From DQG towards DQG+T1+T2, one inequality at a time: FeH₆⁴⁻, (8e, 7o)

The model geometry is Oh, with these bond lengths in Å: each Fe–H 1.56. H is the Coulomb Hamiltonian of 8 electrons in the 7 natural orbitals of a ¹B₁g CASSCF/def2-SVP solution, with 14 inner orbitals (5 ag, 3 b₁u, 3 b₂u, 3 b₃u) kept full. This finite model is defined by its integrals in double precision, and its lower bounds say nothing about the continuum.

Orbitals (D2h labels; main atomic weights):
1 (b₁g): Fe 3d
2 (ag): σ(Fe–H); Fe 3d 51%, H2/H3/H5/H6 1s 48%
3 (ag): σ(Fe–H1, Fe–H4); Fe 3d 58%, H1/H4 1s 27%
4 (b₂g), 5 (b₃g): Fe 3d
6 (ag): σ*(Fe–H1, Fe–H4); Fe 3d 42%, H1/H4 1s 36%
7 (ag): σ*(Fe–H); H2/H3/H5/H6 1s 49%, Fe 3d 47%

The determinant Φ with occupations |2222000⟩ lies at −1264.1847 hartree. E is H's lowest singlet eigenvalue, in millihartree (mEh) from there, and −E will be called the correlation energy. Starting from the DQG lower bound, how much does each short violated inequality of type T1 or T2 buy?

Energy bounds are rounded outwards (lower ones down, upper ones up). The gaps and percentages that follow come from the printed numbers.

⟨H⟩ is linear in the one- and two-electron density matrices (the moments), so its minimum under conditions that every state obeys is a lower bound, here certified in interval arithmetic. The minimizing moments are called the optimum. With annihilators a, occupations n = a†a and their total N, ⟨B†B⟩ ≥ 0 for any linear combination B of monomials aa (D), a†a† (Q) or a†a (G). For aaa (T1) or a†aa (T2), the three-electron terms cancel in ⟨B†B + BB†⟩ ≥ 0. The moments are spin-invariant, and obey the sum rules ⟨X(N − 8)⟩ = ⟨XS_z⟩ = 0 for X = 1 or a†a.

Full CI (115 ¹B₁g functions) gives a state Ψ with the leading weights |2221100⟩ 0.881, |2111111⟩ 0.028, |2201120⟩ 0.024, |2021102⟩ 0.020, |1222010⟩ 0.013, |1220210⟩ 0.013 and occupations 1.958, 1.919, 1.911, 1.003, 1.003, 0.118, 0.089. By symmetry Φ has no weight in it, so the correlation energy here includes a change of configuration. Another singlet lies only about 4.5 mEh higher, so an optimum may resemble a mixture of states more than Ψ. Ψ proves E ≤ −145.04 and is numerically exact, so a lower bound's gap to that is its own slack. DQG gives E ≥ −181.1, a gap of 25% of the correlation energy, and DQG+T1+T2 gives E ≥ −150.32 (3.6%, in 0.6 s). Each step below finds a few monomials that expose a violation in the last optimum, imposes the condition on all their combinations (a small block of its matrix), and minimizes again. Progress is given as a share of the way from DQG to DQG+T1+T2. Moments are uncertified, and those of the DQG optimum include the occupations 1.463, 1.878, 1.877, 1.228, 1.228, 0.163, 0.162.

Step 1. The optimum violates T2 on orbitals 1 [Fe 3d], 3 [σ(Fe–H1, Fe–H4)] and 6 [σ*(Fe–H1, Fe–H4)]. For B = a†₁↓a₆↑a₃↑ (braces are anticommutators), {B†, B} = (1−n₁↓)n₃↑n₆↑ + n₁↓(1−n₃↑)(1−n₆↑) = n₁↓ − n₁↓n₃↑ − n₁↓n₆↑ + n₃↑n₆↑ has the mean 0.003 in Ψ, but −0.036 in that optimum. Then E ≥ −179.8, up by 1.3, and 4.2% of the way.

Step 2. The optimum violates T1 on orbitals 1 [Fe 3d], 2 [σ(Fe–H)] and 7 [σ*(Fe–H)]. For B = a₇↑a₂↑a₁↓, {B†, B} = n₁↓n₂↑n₇↑ + (1−n₁↓)(1−n₂↑)(1−n₇↑) = 1 − n₁↓ − n₂↑ − n₇↑ + n₁↓n₂↑ + n₁↓n₇↑ + n₂↑n₇↑ has the mean 0.005 in Ψ, but −0.025 in that optimum. Then E ≥ −178.9, up by 0.9, and 7.1% of the way.

Step 3. The optimum violates T1 on orbitals 1 [Fe 3d], 2 [σ(Fe–H)] and 7 [σ*(Fe–H)]. Take B₁ = a₇↑a₂↑a₁↓ and B₂ = a₇↓a₂↑a₁↑.
rounded mean of | Ψ | after step 2
{B₁†, B₁} = n₁↓n₂↑n₇↑ + (1−n₁↓)(1−n₂↑)(1−n₇↑) = 1 − n₁↓ − n₂↑ − n₇↑ + n₁↓n₂↑ + n₁↓n₇↑ + n₂↑n₇↑ | 0.005 | 0.000
{B₂†, B₂} = n₁↑n₂↑n₇↓ + (1−n₁↑)(1−n₂↑)(1−n₇↓) | 0.018 | −0.007
{B₁†, B₂} = [n₂↑ + (1−n₂↑)]a†₁↓a†₇↑a₇↓a₁↑ = a†₁↓a†₇↑a₇↓a₁↑ | −0.003 | 0.023
The last column's −0.007 for B₂ is already impossible, and the cross term makes it worse. For B = B₁ − B₂, ⟨B†B + BB†⟩ = 0.000 − 0.007 − 2×0.023 = −0.053, against 0.029 in Ψ. Then E ≥ −178.4, up by 0.5, and 8.8% of the way.

Step 4. The optimum violates T2 on orbitals 2 [σ(Fe–H)], 3 [σ(Fe–H1, Fe–H4)], 4 [Fe 3d], 6 [σ*(Fe–H1, Fe–H4)] and 7 [σ*(Fe–H)]. Take B₁ = a†₄↓a₆↑a₂↑, B₂ = a†₄↓a₇↑a₃↑ and B₃ = a†₄↓a₆↑a₃↑.
rounded mean of | Ψ | after step 3
{B₁†, B₁} = n₂↑(1−n₄↓)n₆↑ + (1−n₂↑)n₄↓(1−n₆↑) = n₄↓ − n₂↑n₄↓ + n₂↑n₆↑ − n₄↓n₆↑ | 0.040 | 0.049
{B₂†, B₂} = n₃↑(1−n₄↓)n₇↑ + (1−n₃↑)n₄↓(1−n₇↑) | 0.036 | 0.041
{B₃†, B₃} = n₃↑(1−n₄↓)n₆↑ + (1−n₃↑)n₄↓(1−n₆↑) | 0.011 | 0.009
{B₁†, B₂} = [(1−n₄↓) + n₄↓]a†₂↑a†₆↑a₇↑a₃↑ = a†₂↑a†₆↑a₇↑a₃↑ | 0.030 | 0.036
{B₁†, B₃} = [(1−n₄↓)n₆↑ − n₄↓(1−n₆↑)]a†₂↑a₃↑ = −(n₄↓ − n₆↑)a†₂↑a₃↑ | 0.000 | 0.015
{B₂†, B₃} = [n₃↑(1−n₄↓) − (1−n₃↑)n₄↓]a†₇↑a₆↑ = (n₃↑ − n₄↓)a†₇↑a₆↑ | 0.003 | −0.024
For B = B₁ − B₂ − B₃, the last column gives ⟨B†B + BB†⟩ = 0.049 + 0.041 + 0.009 − 2×0.036 − 2×0.015 − 2×0.024 = −0.051, against 0.033 in Ψ. Then E ≥ −178.2, up by 0.2, and 9.4% of the way.

Step 5. The optimum violates T2 on orbitals 2 [σ(Fe–H)], 5 [Fe 3d], 6 [σ*(Fe–H1, Fe–H4)] and 7 [σ*(Fe–H)]. Take B₁ = a†₅↓a₆↑a₂↑ and B₂ = a†₅↓a₇↑a₂↑.
rounded mean of | Ψ | after step 4
{B₁†, B₁} = n₂↑(1−n₅↓)n₆↑ + (1−n₂↑)n₅↓(1−n₆↑) = n₅↓ − n₂↑n₅↓ + n₂↑n₆↑ − n₅↓n₆↑ | 0.040 | 0.052
{B₂†, B₂} = n₂↑(1−n₅↓)n₇↑ + (1−n₂↑)n₅↓(1−n₇↑) | 0.004 | −0.003
{B₁†, B₂} = [n₂↑(1−n₅↓) − (1−n₂↑)n₅↓]a†₆↑a₇↑ = (n₂↑ − n₅↓)a†₆↑a₇↑ | −0.003 | 0.024
The last column's −0.003 for B₂ is already impossible, and the cross term makes it worse. For B = B₁ − 2B₂, ⟨B†B + BB†⟩ = 0.052 − 4×0.003 − 4×0.024 = −0.056, against 0.068 in Ψ. Then E ≥ −178.1, up by 0.1, and 9.7% of the way.

Step 6. The optimum violates T2 on orbitals 2 [σ(Fe–H)], 4 [Fe 3d] and 7 [σ*(Fe–H)]. For B = a†₄↓a₇↑a₂↑, {B†, B} = n₂↑(1−n₄↓)n₇↑ + (1−n₂↑)n₄↓(1−n₇↑) = n₄↓ − n₂↑n₄↓ + n₂↑n₇↑ − n₄↓n₇↑ has the mean 0.004 in Ψ, but −0.009 in that optimum. Then E ≥ −178.1, with no visible gain.

Step 7. The optimum violates T1 on orbitals 1, 4, 5 [Fe 3d] and 7 [σ*(Fe–H)]. Take B₁ = a₅↑a₄↑a₁↓ and B₂ = a₇↑a₁↓a₁↑.
rounded mean of | Ψ | after step 6
{B₁†, B₁} = n₁↓n₄↑n₅↑ + (1−n₁↓)(1−n₄↑)(1−n₅↑) = 1 − n₁↓ − n₄↑ − n₅↑ + n₁↓n₄↑ + n₁↓n₅↑ + n₄↑n₅↑ | 0.002 | 0.248
{B₂†, B₂} = n₁↑n₁↓n₇↑ + (1−n₁↑)(1−n₁↓)(1−n₇↑) | 0.040 | −0.002
{B₁†, B₂} = −[n₁↓ + (1−n₁↓)]a†₄↑a†₅↑a₇↑a₁↑ = −a†₄↑a†₅↑a₇↑a₁↑ | 0.001 | −0.047
The last column's −0.002 for B₂ is already impossible, and the cross term makes it worse. For B = B₁ + 4B₂, ⟨B†B + BB†⟩ = 0.248 − 16×0.002 − 8×0.047 = −0.160, against 0.650 in Ψ. Then E ≥ −178.0, up by 0.1, and 10% of the way.

Step 8. The optimum violates T1 on orbitals 3 [σ(Fe–H1, Fe–H4)], 4 [Fe 3d], 6 [σ*(Fe–H1, Fe–H4)] and 7 [σ*(Fe–H)]. Take B₁ = a₇↓a₄↑a₃↑ and B₂ = a₆↑a₄↓a₃↑.
rounded mean of | Ψ | after step 7
{B₁†, B₁} = n₃↑n₄↑n₇↓ + (1−n₃↑)(1−n₄↑)(1−n₇↓) = 1 − n₃↑ − n₄↑ − n₇↓ + n₃↑n₄↑ + n₃↑n₇↓ + n₄↑n₇↓ | 0.031 | 0.047
{B₂†, B₂} = n₃↑n₄↓n₆↑ + (1−n₃↑)(1−n₄↓)(1−n₆↑) | 0.011 | 0.002
{B₁†, B₂} = [n₃↑ + (1−n₃↑)]a†₄↑a†₇↓a₆↑a₄↓ = a†₄↑a†₇↓a₆↑a₄↓ | 0.001 | −0.026
In the last column the cross term's size exceeds the Cauchy–Schwarz limit √(0.047×0.002) = 0.010. For B = B₁ + 2B₂, ⟨B†B + BB†⟩ = 0.047 + 4×0.002 − 4×0.026 = −0.049, against 0.079 in Ψ. Then E ≥ −177.9, up by 0.1, and 10% of the way.

Some later steps, taken in the same way:
step | type | the block's lowest eigenvalue | E ≥ | of the way | gap over −E
10 | T1 | −0.013 | −177.7 | 11% | 23%
15 | T2 | −0.014 | −176.4 | 15% | 22%
20 | T2 | −0.0062 | −175.8 | 17% | 21%
30 | T2 | −0.0029 | −174.3 | 22% | 20%
40 | T1 | −0.0040 | −173.5 | 25% | 20%

At step 10, withdrawing the block of step 1, 2, 3, 4, 5, 6, 7 or 8 would cost 1.1, under 0.1, 0.5, 0.3, 0.3, under 0.1, under 0.1 or 0.2 mEh. After step 40, the whole matrices still have an eigenvalue of −0.035 in T1 and −0.068 in T2.